Proving Temple's hypothesis for ¹Σ⁺, ³Σ⁺ and ³Π in BHe₂⁷⁺ (line with spacings R and 3R/2, R = 0.8 bohr)

Two electrons move in the continuum around fixed nuclei: B, He(1) and He(2) lie on a line in that order, with spacings R and 3R/2, where R = 0.8. In atomic units Ĥ = h₁ + h₂ + 1/r₁₂, with h = −∇²/2 − 5/r_B − 2/r_He(1) − 2/r_He(2). Energies omit the nuclear repulsion, 10/0.8 + 4/1.2 + 10/2 ≈ 20.833. The point group is C∞v, of whose rotations about the z axis only multiples of 45° are used to sort the states. In each of the sectors ¹Σ⁺ (totally symmetric), ³Σ⁺ and ³Π (transforming like x), the levels are E₀ ≤ E₁ ≤ …, with each multiplet counted once. How much repulsion must a bound on E₁ keep for Temple's inequality to bound E₀?

Bounds are rounded outwards (lower ones and ρ down, upper ones up). Gaps and widths come from the printed numbers, and the gaps are rounded up.

For a normalized ψ of K symmetrized correlated Gaussians, λ = ⟨Ĥ⟩ is an upper bound and r = (Ĥ − λ)ψ is the residual. If λ < ρ ≤ E₁, then (Ĥ − E₀)(Ĥ − ρ) ≥ 0, which gives Temple's E₀ ≥ λ − ‖r‖²/(ρ − λ). Even with half its kinetic energy, h is certified to stay above −32. So with T the electrons' kinetic energy and any s > 0, Ĥ + c ≥ (T + s)/2 for c = 64 + s/2. Dividing the product by Ĥ + c discounts the residual's short wavelengths, and gives the weighted bound E₀ ≥ λ − μ(ρ + c)/(ρ − λ) for a certified μ ≥ 2⟨r|(T + s)⁻¹|r⟩. Both norms are rounded up far enough to cover the rounding of λ.

The states of h below −1.89 are counted by the eigenvalues above 1 of its Birman–Schwinger kernel. Expanding that in 1950 Sturmians, with a bound on the rest, shows that eigenvalue number 31 is at most 0.974, so there are only 30: 10×σ + 6×π + 3×δ + φ. Gaussian orbitals |i⟩ approximate those, and 4×σ + 2×π more, marked °, allow for correlation. Bounds on their residuals prove h ≥ Σ eᵢ|i⟩⟨i| − 1.89(1 − P), where P projects on all 38. These are the main ones used below, with their radius about the centre of charge, their mean inverse distance from each kind of centre (which shows where they sit) and their e:

orbital | √⟨r²⟩ | ⟨1/r_B⟩ | ⟨1/r_He(1)⟩ | ⟨1/r_He(2)⟩ | e
1σ | 0.688 | 4.95 | 1.31 | 0.51 | −16.067
2σ | 0.669 | 1.44 | 2.55 | 0.84 | −8.627
1π | 1.02 | 1.36 | 1.12 | 0.55 | −6.140
3σ | 1.38 | 0.73 | 1.03 | 2.01 | −5.961
4σ | 1.4 | 1.35 | 0.77 | 0.50 | −5.340
2π | 1.4 | 0.80 | 0.87 | 0.75 | −4.108
5σ | 1.6 | 0.86 | 1.04 | 0.57 | −3.974
6σ | 1.6 | 0.85 | 0.88 | 1.06 | −3.363
3π | 2.1 | 0.68 | 0.65 | 0.42 | −3.194
4π | 2.1 | 0.59 | 0.59 | 0.67 | −2.721
5π | 2.7 | 0.48 | 0.50 | 0.44 | −2.343
10σ | 3.2 | 0.45 | 0.47 | 0.54 | −1.980
7π° | 1.4 | 2.02 | 1.24 | 0.55 | −0.885
8π° | 1.7 | 1.51 | 1.28 | 0.52 | −0.224
14σ° | 1.5 | 3.26 | 1.29 | 1.26 | 0.108

Without repulsion a configuration has its bare energy, the sum of its e. A state with an electron outside P is only known to lie above −16.067 − 1.89 = −17.957, a ceiling on every bound from these orbitals. Bazley's projection restores part of the repulsion: by Cauchy–Schwarz, 1/r₁₂ is at least the operator that is (Q r₁₂ Q)⁻¹ on a set Q of configurations and 0 elsewhere, so that replacement lowers every level. A bound is set either by an eigenvalue of the matrix inside Q or by something left outside. Q starts from the lowest two configurations. Each later step adds the lowest one outside if that holds the bound down, and otherwise the one that gains most at that step. The first few give a certificate: with their bare energies D on a diagonal and a rounded matrix M ≥ Q r₁₂ Q, completing squares in D + M⁻¹ − x leaves as many negative ones as there are eigenvalues below x. That is done with the exact M⁻¹ and shown rounded, without terms under 0.0005, and rounding M and x can leave it a little below the table's row for the same configurations. The conclusions use each table's last row, and not these short certificates. Each table also shows how far below λ the two bounds on E₀ fall with that ρ, rounded up.

¹Σ⁺ has 14·15/2 (σ⊗σ) + 8·9/2 (π⊗π) + 3·4/2 (δ⊗δ) + 1·2/2 (φ⊗φ) = 148 configurations. With K = 128 (15 s), λ = −29.1930147, ‖r‖² = 3.48, s = 20, c = 74 and μ = 7.97×10⁻⁶.

added to Q | its bare energy | ρ set by | ρ | ρ − λ | Temple gap | weighted gap
nothing |  | 1σ 2σ | −24.694 | 4.4990147 | 0.774 | 0.0000874
(1σ)² | −16.067 − 16.067 = −32.134 | 1σ 2σ | −24.694 | 4.4990147 | 0.774 | 0.0000874
1σ 2σ | −16.067 − 8.627 = −24.694 | Q's matrix | −23.580 | 5.6130147 | 0.620 | 0.0000716
1σ 3σ | −16.067 − 5.961 = −22.028 | Q's matrix | −23.534 | 5.6590147 | 0.615 | 0.0000711
1σ 6σ | −16.067 − 3.363 = −19.430 | Q's matrix | −23.508 | 5.6850147 | 0.613 | 0.0000708
1σ 14σ° | −16.067 + 0.108 = −15.959 | Q's matrix | −23.484 | 5.7090147 | 0.610 | 0.0000706
1σ 10σ | −16.067 − 1.980 = −18.047 | Q's matrix | −23.465 | 5.7280147 | 0.608 | 0.0000704
all 148 |  | Q's matrix | −23.387 | 5.8060147 | 0.600 | 0.0000695

Dropping the repulsion already gives ρ > λ. For the first three, with x = −23.536:

rows of M | rows of M⁻¹, to four decimals | diagonal of D + M⁻¹ − x
0.445  −0.097  −0.006 | 2.3039  0.2571  0.0504 | −6.2941
−0.097  0.927  −0.294 | 0.2571  1.1672  0.1942 | 0.0092
−0.006  −0.294  1.775 | 0.0504  0.1942  0.5957 | 2.1037

The quadratic form is about −6.294(v₁ − 0.041v₂ − 0.008v₃)² + 2.104(v₃ + 0.093v₂)² + 0.0014v₂². Outside Q nothing is below 1σ 4σ at −21.407, so E₁ ≥ −23.536, against the table's −23.534.

³Σ⁺ has 14·13/2 (σ⊗σ) + 8·7/2 (π⊗π) + 3·2/2 (δ⊗δ) = 122 configurations. With K = 256 (51 s), λ = −23.552008, ‖r‖² = 2.22, s = 20, c = 74 and μ = 1.21×10⁻⁵.

added to Q | its bare energy | ρ set by | ρ | ρ − λ | Temple gap | weighted gap
nothing |  | 1σ 3σ | −22.028 | 1.524008 | 1.46 | 0.000413
1σ 2σ | −16.067 − 8.627 = −24.694 | 1σ 3σ | −22.028 | 1.524008 | 1.46 | 0.000413
1σ 3σ | −16.067 − 5.961 = −22.028 | Q's matrix | −21.436 | 2.116008 | 1.05 | 0.000301
1σ 6σ | −16.067 − 3.363 = −19.430 | Q's matrix | −21.414 | 2.138008 | 1.04 | 0.000298
1σ 5σ | −16.067 − 3.974 = −20.041 | 1σ 4σ | −21.407 | 2.145008 | 1.04 | 0.000297
1σ 4σ | −16.067 − 5.340 = −21.407 | Q's matrix | −21.406 | 2.146008 | 1.04 | 0.000297
1σ 14σ° | −16.067 + 0.108 = −15.959 | Q's matrix | −21.403 | 2.149008 | 1.04 | 0.000297
all 122 |  | Q's matrix | −21.367 | 2.185008 | 1.02 | 0.000292

Dropping the repulsion already gives ρ > λ. For the first three, with x = −21.415:

rows of M | rows of M⁻¹, to four decimals | diagonal of D + M⁻¹ − x
0.994  −0.263  −0.119 | 1.0643  0.1749  0.1004 | −2.2147
−0.263  1.790  −0.330 | 0.1749  0.6065  0.1203 | −0.0065
−0.119  −0.330  1.837 | 0.1004  0.1203  0.5725 | 2.5575

The quadratic form is about 2.557(v₃ + 0.039v₁ + 0.047v₂)² − 2.219(v₁ − 0.077v₂)² + 0.0009v₂². Outside Q nothing is below 1σ 4σ at −21.407, so E₁ ≥ −21.415, against the table's −21.414.

³Π has 14·8 (σ⊗π) + 8·3 (π⊗δ) + 3·1 (δ⊗φ) = 139 configurations. With K = 256 (81 s), λ = −21.039004, ‖r‖² = 2.07, s = 20, c = 74 and μ = 2.66×10⁻⁵. This ψ also reaches ³Φ, which Bazley's bound puts above −17.957.

added to Q | its bare energy | ρ set by | ρ | ρ − λ | Temple gap | weighted gap
nothing |  | 1σ 2π | −20.175 | 0.864004 | 2.40 | 0.001658
1σ 1π | −16.067 − 6.140 = −22.207 | 1σ 2π | −20.175 | 0.864004 | 2.40 | 0.001658
1σ 2π | −16.067 − 4.108 = −20.175 | Q's matrix | −19.525 | 1.514004 | 1.37 | 0.000958
1σ 4π | −16.067 − 2.721 = −18.788 | Q's matrix | −19.507 | 1.532004 | 1.36 | 0.000947
1σ 7π° | −16.067 − 0.885 = −16.952 | Q's matrix | −19.490 | 1.549004 | 1.34 | 0.000937
1σ 5π | −16.067 − 2.343 = −18.410 | Q's matrix | −19.471 | 1.568004 | 1.33 | 0.000926
1σ 8π° | −16.067 − 0.224 = −16.291 | Q's matrix | −19.470 | 1.569004 | 1.32 | 0.000925
all 139 |  | Q's matrix | −19.456 | 1.583004 | 1.31 | 0.000917

Dropping the repulsion already gives ρ > λ. For the first three, with x = −19.508:

rows of M | rows of M⁻¹, to four decimals | diagonal of D + M⁻¹ − x
0.981  −0.191  −0.065 | 1.0498  0.1379  0.0542 | −1.6492
−0.191  1.598  −0.365 | 0.1379  0.6687  0.1158 | 0.0017
−0.065  −0.365  2.186 | 0.0542  0.1158  0.4784 | 1.1984

The quadratic form is about −1.649(v₁ − 0.084v₂ − 0.033v₃)² + 1.200(v₃ + 0.100v₂)² + 0.0012v₂². Outside Q nothing is below 1σ 3π at −19.261, so E₁ ≥ −19.508, against the table's −19.507.

Below, E₀ is enclosed by λ and the smallest gap. Separate Ritz calculations bound E₁ from above. The width of E₀'s enclosure is given relative to the ionization energy (the ion's ground energy, from a separate trial function, less this level's upper bound: −16.060 + 29.193 = 13.133 for ¹Σ⁺, −16.060 + 23.552 = 7.492 for ³Σ⁺, −16.060 + 21.039 = 4.979 for ³Π).

sector | leading configurations of E₀ → E₁ (uncertified) | E₀ | width | E₁ | E₁ − E₀
¹Σ⁺ | (1σ)² (98%) → 1σ 2σ (96%) | [−29.1930842, −29.1930147] | 0.00053% | [−23.387, −23.309] | [5.806, 5.885]
³Σ⁺ | 1σ 2σ (98%) → 1σ 3σ (97%) | [−23.552300, −23.552008] | 0.0039% | [−21.367, −21.344] | [2.185, 2.209]
³Π | 1σ 1π (97%) → 1σ 2π (95%) | [−21.039921, −21.039004] | 0.018% | [−19.456, −19.426] | [1.583, 1.614]

The second Ritz value of ψ's Gaussians, −23.278 in ¹Σ⁺ and −21.341 in ³Σ⁺, is above E₁ and would be a false ρ. The lowest triplet is ³Σ⁺, as the same methods give ³Π ≥ −21.039921, ³Δ ≥ −18.909 and at least −17.957 in every other sector.